Free energy of the hard-core lattice gas on the star (3.12.12) lattice with two types of bond

The infinite star (3.12.12) lattice has sites A to F in each cell (x,y). With a bare letter meaning cell 0, the bonds of type 1 are the translates of A–B, A–C, A–F(0,−1), B–C, B–E(−1,0) and C–D; those of type 2 are the translates of D–E, D–F and E–F. Each site holds n = 0 or 1 particles. The Boltzmann weight has a factor (1 − nᵢnⱼ) for each bond of type 1, (11/10)^(nᵢnⱼ) for each bond of type 2 and 5^nᵢ for each site. Z sums these weights on a box of N sites with free boundaries. Bound p = lim (ln Z)/N, which is −βf per site.

Bounds are rounded outwards (lower ones down, upper ones up). Gaps and percentages come from the printed numbers.

Give the states 0, 1 independent probabilities (1, 0) on A, B and C; (1/7, 6/7) on D, E and F, which breaks no exclusion. By Gibbs–Bogoliubov, p is at least any state's entropy plus its mean log weight, here 0.2051 + (18/49) ln(11/10) + (3/7) ln 5, so p ≥ 0.9298.

Order the sites by y, then x, then letter, and write the weight as a product of one factor W per site, which depends on that site and on a few earlier ones, its shield. Summing over the last site turns its W into a number R(shield), and so on backwards, so each site multiplies Z by between min R and max R. Moving a positive factor from some sites in one W to their translates in another leaves p unchanged, and can make R more even. Each site is numbered 0, and its shield 1, 2, … is the first k of its list, but always includes those before the semicolon, with which it interacts.
A: F(0,−1); E(−1,0), F(1,−1), F(−1,0), F(2,−1), F(−2,0)
B: A, E(−1,0); F(1,−1), F(−1,0), F(2,−1), F(−2,0)
C: B, A; F(1,−1), F(−1,0), F(2,−1), F(−2,0)
D: C; F(1,−1), F(−1,0), F(2,−1), F(−2,0), F(3,−1)
E: D; F(1,−1), F(2,−1), F(−1,0), F(3,−1), F(−2,0)
F: E, D; F(−1,0), F(2,−1), F(1,−1), F(−2,0)
States that break an exclusion within the shield cannot occur, and are left out.

With nothing moved, only the sites that interact with site 0 matter.
A: W = (1 − n₀n₁) · 5^n₀, so R(0) = 1 + 5 = 6, R(1) = 1.
B: W = (1 − n₀n₁)(1 − n₀n₂) · 5^n₀, so R(00) = 1 + 5 = 6, R(01) = R(10) = R(11) = 1.
C: With the exclusion already obeyed on 1–2, W = (1 − n₀n₁)(1 − n₀n₂) · 5^n₀, so R(00) = 1 + 5 = 6, R(01) = R(10) = 1.
D: W = (1 − n₀n₁) · 5^n₀, so R(0) = 1 + 5 = 6, R(1) = 1.
E: W = (11/10)^(n₀n₁) · 5^n₀, so R(0) = 1 + 5 = 6, R(1) = 1 + 11/2 = 13/2.
F: W = (11/10)^(n₀n₁ + n₀n₂) · 5^n₀, so R(00) = 1 + 5 = 6, R(01) = R(10) = 1 + 11/2 = 13/2, R(11) = 1 + 121/20 = 141/20.
Hence 1 × 1 × 1 × 1 × 6 × 6 ≤ e^(6p) ≤ 6 × 6 × 6 × 6 × 13/2 × 141/20, and 0.597 ≤ p ≤ 1.832.

At k = 1, move factors from 1 of A to 0 of F; 1 of B to 0 of A; 2 of B to 0 of E; 2 of C to 0 of A; 1 of C to 0 of B; 1 of D to 0 of C; 1 of E to 0 of D; 2 of F to 0 of D and 1 of F to 0 of E.
A: W = (1 − n₀n₁) · 5^n₀ · (17/7)^n₁ · (18/35)^n₀ · (4/7)^n₀, so R(0) = 1 + 72/49 = 121/49, R(1) = 17/7.
B: W = (1 − n₀n₁)(1 − n₀n₂) · 5^n₀ · (35/18)^(n₁ + n₂) · (4/7)^n₀, so R(00) = 1 + 20/7 = 27/7, R(01) = R(10) = 35/18, R(11) = 1225/324.
C: With the exclusion already obeyed on 1–2, W = (1 − n₀n₁)(1 − n₀n₂) · 5^n₀ · (7/4)^(n₁ + n₂) · (3/20)^n₀, and R = 1 + 3/4 = 7/4 always.
D: W = (1 − n₀n₁) · 5^n₀ · (20/3)^n₁ · (14/13)^n₀ · (15/14)^n₀, so R(0) = 1 + 75/13 = 88/13, R(1) = 20/3.
E: W = (11/10)^(n₀n₁) · 5^n₀ · (18/35)^n₀ · (13/14)^n₁ · (15/14)^n₀, so R(0) = 1 + 2.755 = 3.755, R(1) = 0.929 + 2.814 = 3.743.
F: W = (11/10)^(n₀n₁ + n₀n₂) · 5^n₀ · (7/17)^n₀ · (14/15)^(n₁ + n₂), so R(00) = 1 + 2.059 = 3.059, R(01) = R(10) = 0.933 + 2.114 = 3.047, R(11) = 0.871 + 2.170 = 3.041.
Hence, rounding outwards, 17/7 × 35/18 × 7/4 × 20/3 × 3.742 × 3.041 ≤ e^(6p) ≤ 121/49 × 27/7 × 7/4 × 88/13 × 3.756 × 3.059, and 1.073 ≤ p ≤ 1.195.

At k = 2, move factors from 2 of A to 0 of E; 1 of A to 0 of F; 1 of B to 0 of A; 2 of B to 0 of E; 2 of C to 0 of A; 1 of C to 0 of B; 1 of D to 0 of C; 2 of E to 0 of F; 1,2 of A to 2,0 of E and 1,2 of B to 0,2 of A.
A: W = (1 − n₀n₁) · 5^n₀ · (6/13)^(−n₁n₂ + n₂) · (19/11)^n₁ · (4/15)^(n₀ − n₀n₂) · (6/11)^n₀, so R(00) = R(10) = R(11) = 1 + 8/11 = 19/11, R(01) = 6/13 + 180/143 = 246/143.
B: W = (1 − n₀n₁)(1 − n₀n₂) · 5^n₀ · (15/4)^(n₁ − n₁n₂ + n₂) · (6/11)^n₀, so R(00) = 1 + 30/11 = 41/11, R(01) = R(10) = R(11) = 15/4.
C: With the exclusion already obeyed on 1–2, W = (1 − n₀n₁)(1 − n₀n₂) · 5^n₀ · (11/6)^(n₁ + n₂) · (1/6)^n₀, and R = 1 + 5/6 = 11/6 always.
D: W = (1 − n₀n₁) · 5^n₀ · 6^n₁, and R = 1 + 5 = 6 always.
E: W = (11/10)^(n₀n₁) · 5^n₀ · (13/6)^(n₀ − n₀n₂) · (4/15)^n₀ · (22/13)^n₂, so R(00) = 1 + 26/9 = 35/9, R(01) = 22/13 + 88/39 = 154/39, R(10) = 1 + 143/45 = 188/45, R(11) = 22/13 + 484/195 = 814/195.
F: W = (11/10)^(n₀n₁ + n₀n₂) · 5^n₀ · (11/19)^n₀ · (13/22)^n₀, so R(00) = 1 + 65/38 = 103/38, R(01) = R(10) = 1 + 143/76 = 219/76, R(11) = 1 + 1573/760 = 2333/760.
Hence 246/143 × 41/11 × 11/6 × 6 × 35/9 × 103/38 ≤ e^(6p) ≤ 19/11 × 15/4 × 11/6 × 6 × 188/45 × 2333/760, and 1.101 ≤ p ≤ 1.137.

Next, arbitrary moved factors are optimized for each side separately, the lower one by a local search. The upper bound is then the Markov entropy decomposition, which replaces the entropy per site by that of a site given its shield. Gaps are relative to Δ ≈ 1.12, the midpoint of the best bounds.
k | shield states | p ≥ | p ≤ | gap/Δ | time
1 | 17 | 1.098 | 1.141 | 3.8% | 0.2 s
2 | 23 | 1.12421 | 1.12477 | 0.050% | 0.2 s
3 | 46 | 1.1245720 | 1.1245805 | 0.00076% | 0.3 s
4 | 92 | 1.1245742 | 1.1245773 | 0.00028% | 0.3 s
5 | 184 | 1.12457496 | 1.12457570 | 6.6×10⁻⁵% | 0.4 s
6 | 368 | 1.124575425 | 1.124575441 | 1.4×10⁻⁶% | 0.7 s

The Bethe approximation, 1.1309, lies 0.56% of Δ above the best upper bound. At k = 6, the upper bound is 1.832 with nothing moved, 1.1404 with one-site factors, 1.1245941 with pairs, 1.124575478 with triples and 1.124575441 with four-site factors, as with all factors.

The local distribution that attains the k = 6 upper bound has, uncertified, ⟨nᵢnⱼ⟩ = 0.432 on type 2 and ⟨nᵢ⟩ = 0.442, against 0.735 and 0.429 in the product state. With the weight 5^(nᵢ) changed to w^(nᵢ), w = 2500/501 gives p ≤ 1.123691917 and w = 501/100 gives p ≤ 1.125459168. As p is convex in ln w, with slope ⟨nᵢ⟩, chords to p ≥ 1.124575425 prove 0.44219 ≤ ⟨nᵢ⟩ ≤ 0.44232, averaged over sites.